An organic radical with 5 nuclei, in a field

An electron spin 1/2 has H = 50 Sᶻ + Σ A S·I (model values, MHz) with 4 × ¹⁹F (I = 1/2, A = −10) and 1 × ³¹P (I = 1/2, A = −12). Bound the lowest energy E at M = Sᶻ + Σ Iᶻ = −1 and 0.

Bounds are rounded outwards (lower ones down, upper ones up), and the pieces' minima and the coefficients in Hψ/ψ are rounded down. Gains and percentages come from the printed bounds.

A star of bonds has no sign problem, so by Perron–Frobenius each group's total spin K is maximal in the lowest state, K = (2, 1/2). Give each a piece A S·K + βSᶻ − μm, with m = Sᶻ + Kᶻ. These sum to H − μM if Σβ = 50 + μ, and then E ≥ μM + the sum of their minima. Their lower Breit–Rabi levels are −A/4 − μm − ½√(A²(K+½)² + 2Aβm + β²), or AK/2 ± β/2 − μm in the stretched states m = ±(K+½). With μ = 0, β = (50, 0) gives E ≥ −35.000 − 3.000 = −38 at every M.

Barta's bound is E ≥ min Hψ/ψ for any ψ > 0, with the off-diagonal elements made negative. View a group as 2K qubits with n up, and take ψ = Π zⁿ. To the diagonal energy, flip-flops add −Σ|A|z(2K − n)/2 with the electron up, and −Σ|A|n/(2z) with it down.

M = −1. The basis state Sᶻ = −1/2, Kᶻ = (0, −1/2) gives E ≤ −(50 + 12×1/2)/2 = −28. With μ = 3.66 the minima are:
  A = −10, β = 40.66, at m = −3/2: 2.5 + 5.49 − ½√(25² + 1219.8 + 40.66²) ≥ −21.583
  A = −12, β = 13, at m = 0: 3 − ½√(12² + 13²) ≥ −5.846
So E ≥ −21.583 − 5.846 − 3.66 = −31.089. With z = (3.158, 2.323), Hψ/ψ is at least:
  electron up, Σn = 1: −39.098 + 10.79n₁ + 7.938n₂, least at (0, 1): −31.16
  electron down, Σn = 2: −38 + 3.416n₁ + 3.417n₂, least at (2, 0): −31.168
So E ≥ −31.168 by Barta. Diagonalizing 4 states certifies [−31.0389, −31.0388], with ⟨Kᶻ⟩ ≈ (−0.31, −0.24).

M = 0. The basis state Sᶻ = −1/2, Kᶻ = (1, −1/2) gives E ≤ −(50 − 10×1 + 12×1/2)/2 = −23. With μ = 4.1 the minima are:
  A = −10, β = 37.1, at m = −1/2: 2.5 + 2.05 − ½√(25² + 371 + 37.1²) ≥ −19.804
  A = −12, β = 17, at m = 0: 3 − ½√(12² + 17²) ≥ −7.405
So E ≥ −19.804 − 7.405 = −27.209. With z = (3.61, 2.52), Hψ/ψ is at least:
  electron up, Σn = 2: −49.32 + 13.05n₁ + 9.12n₂, least at (1, 1): −27.15
  electron down, Σn = 3: −38 + 3.614n₁ + 3.619n₂, least at (3, 0): −27.158
So E ≥ −27.158 by Barta. Diagonalizing 4 states certifies [−26.9297, −26.9296], with ⟨Kᶻ⟩ ≈ (0.49, −0.07).

Each bound's distance from the upper end of E's enclosure, relative to that end's gain below the basis state. The last two bounds optimize a log ψ that is quadratic in the n's:
M | gain | pieces | Barta | quadratic, lower | quadratic, upper
−1 | 3.0388 | 1.7% | 4.3% | −31.0389 (<0.01%) | −31.0388 (<0.01%)
0 | 3.9296 | 7.1% | 5.8% | −26.9297 (<0.01%) | −26.9296 (<0.01%)